When does the tail 1/r⁶ + 1/r¹⁰ outside a hard core first bind in the s wave? Pointwise and averaged bounds

Take H = −∇² − g v(r) (ħ = 1, mass ½) in the continuum in three dimensions, with v(r) = 1/r⁶ + 1/r¹⁰ outside a hard core at r = 1, where the wavefunction vanishes. Bound states with ℓ = 0 appear at g = g₁, g₂, …. Write the radial function at zero energy as f/r, and bound g₁ by iterating from f₀ = 1 − 1/r². Compare the start 1 − 1/r⁴, and the case of ℓ = 1.

Bounds are rounded outwards (lower ones down, upper ones up), and Temple's parameter ρ is rounded down. Errors and gaps come from the printed numbers.

Let h = Gf be the bounded solution of −h″ = v f with h(1) = 0. G has a positive kernel and eigenvalues 1/gⱼ, so g₁ lies between the extremes of f/Gf for any positive f (Collatz–Wielandt). Put fₙ₊₁ = Gfₙ.

v f₀ = 1/r⁶ − 1/r⁸ + 1/r¹⁰ − 1/r¹²
f₁ = 859/27720 − 1/(20r⁴) + 1/(42r⁶) − 1/(72r⁸) + 1/(110r¹⁰)
f₀/f₁ has an interior minimum just above 23.3 at r ≈ 1.2, and has its maximum 1/(859/27720) = 27720/859 ≈ 32.270 at r = ∞. Then f₂, f₃ and f₄ are found in the same way, but not written out.

G is symmetric, so aᵢ₊ⱼ = ∫₁^∞ v fᵢ fⱼ dr depends only on i + j, and each aₖ/aₖ₊₁ is a Rayleigh quotient above g₁.
a₀ = 1/5 − 2/7 + 2/9 − 2/11 + 1/13 = 1424/45045 ≈ 0.03161283
a₁ = 994352/775602135 ≈ 0.001282039, a₀/a₁ = 19921671/807911 ≈ 24.65825
a₂ ≈ 0.00005217774, a₁/a₂ ≈ 24.57061
a₃ ≈ 2.124937×10⁻⁶, a₂/a₃ ≈ 24.55496
a₄ ≈ 8.654928×10⁻⁸, a₃/a₄ ≈ 24.55176

Temple's inequality needs a number ρ ≤ g₂. Here Tr G = ∫₁^∞ r v (1 − 1/r) dr = 23/360 ≈ 0.063889, so g₁ ≤ a₁/a₂ ≤ 24.58 gives g₂ ≥ 1/(23/360 − 1/24.58) ≥ 43. With ρ = 43, g₁ ≥ (ρaₖ₊₁ − aₖ)/(ρaₖ₊₂ − aₖ₊₁) if the numerator is positive, and k = 0 gives about 0.0235148/0.000961604. The row for fₙ gives the extremes of fₙ₋₁/fₙ, and then Temple's lower and Rayleigh's upper bound from the unrounded moments up to a₂ₙ, each pair with its relative gap.

iterate | least ratio | greatest | gap/g₁ | Temple | Rayleigh | gap/g₁
f₁ | 23.3 | 32.3 | 37% | 24.453 | 24.571 | 0.48%
f₂ | 24.22 | 25.31 | 4.4% | 24.5475 | 24.55177 | 0.017%
f₃ | 24.44 | 24.69 | 1.0% | 24.55070 | 24.550912 | 0.00086%
f₄ | 24.523 | 24.579 | 0.23% | 24.5508575 | 24.5508683 | 0.000044%

A validated node count gives 24.55086587 < g₁ < 24.55086588, and g₂ ≈ 107.0. Measured from the middle of that interval, the last step divided the least ratio's error by 4.0 and Rayleigh's by 19. Knowing g₂ ≥ 107 would raise Temple's bound at f₂ to 24.550811, and cut its error from 0.014% to 0.00022%.

Starting instead from f₀ = 1 − 1/r⁴:
v f₀ = 1/r⁶ − 1/r¹⁴
f₁ = 17/390 − 1/(20r⁴) + 1/(156r¹²)
f₀/f₁ has its minimum 1/(17/390) = 390/17 ≈ 22.941 at r = ∞, and has its maximum, from the slopes, 4/(8/65) = 65/2 = 32.5 at r = 1. Indeed f₀ − (390/17)f₁ = 5z⁴(1 − z⁸)/34 ≥ 0, with z = 1/r.
v f₁ = 17/(390r⁶) − 1/(156r¹⁰) − 1/(20r¹⁴) + 1/(156r¹⁸) + 1/(156r²²)
f₂ = 120881/66830400 − 17/(7800r⁴) + 1/(11232r⁸) + 1/(3120r¹²) − 1/(42432r¹⁶) − 1/(65520r²⁰)
f₁/f₂ has its minimum (17/390)/(120881/66830400) = 2913120/120881 ≈ 24.099 at r = ∞, and has its maximum, from the slopes, (8/65)/(5056/1044225) = 16065/632 ≈ 25.419 at r = 1. Indeed f₁ − (2913120/120881)f₂ = z⁴(1 − z⁴)(47589 + 7129z⁴ − 17646z⁸ − 6936z¹²)/18857436 ≥ 0, with z = 1/r.
a₀ = 1/5 − 1/9 − 1/13 + 1/17 = 704/9945 ≈ 0.07078934
a₁ = 17/1950 − 1/180 − 17/5070 + 11/3315 − 1/3900 = 1856/646425 ≈ 0.002871176, a₀/a₁ = 715/29 ≈ 24.65517
a₂ ≈ 0.0001168426, a₁/a₂ = 2914065/118588 ≈ 24.57302
So a₁/a₂ gives g₁ ≤ 24.574, an error of 0.094% instead of 0.082%, and f₁/f₂ lies between 24.09 and 25.42, a gap of 5.4% instead of 4.4%.

For ℓ = 1, the radial function is f/r², −h″ + 2h′/r = v f with h(1) = 0, and aᵢ₊ⱼ = ∫₁^∞ v fᵢ fⱼ dr/r². From f₀ = 1 − 1/r²:
v f₀ = 1/r⁶ − 1/r⁸ + 1/r¹⁰ − 1/r¹²
f₁ = 22559/1081080 − 1/(28r⁴) + 1/(54r⁶) − 1/(88r⁸) + 1/(130r¹⁰)
f₀/f₁ has an interior minimum just above 35.9 at r ≈ 1.3, and has its maximum 1/(22559/1081080) = 1081080/22559 ≈ 47.922 at r = ∞. Then f₂ is found in the same way, but not written out.
a₀ = 1/7 − 2/9 + 2/11 − 2/13 + 1/15 = 688/45045 ≈ 0.01527362
a₁ ≈ 0.00041267716, a₀/a₁ ≈ 37.01105
a₂ ≈ 0.000011164497, a₁/a₂ ≈ 36.96335
a₃ ≈ 3.0209571×10⁻⁷, a₂/a₃ ≈ 36.95682
a₄ ≈ 8.1745110×10⁻⁹, a₃/a₄ ≈ 36.95581
Tr G = 29/616 ≈ 0.047078 and g₁ ≤ a₁/a₂ ≤ 36.97 allow ρ = 49.9. Temple's quotient at f₂ is about (3.910079×10⁻⁶)/(1.058124×10⁻⁷), so the moments give 36.9529 ≤ g₁ ≤ 36.95582, while f₁/f₂ lies between 36.79 and 37.91. These gaps are 0.0079% and 3.0% of the node count's g₁ ≈ 36.9556.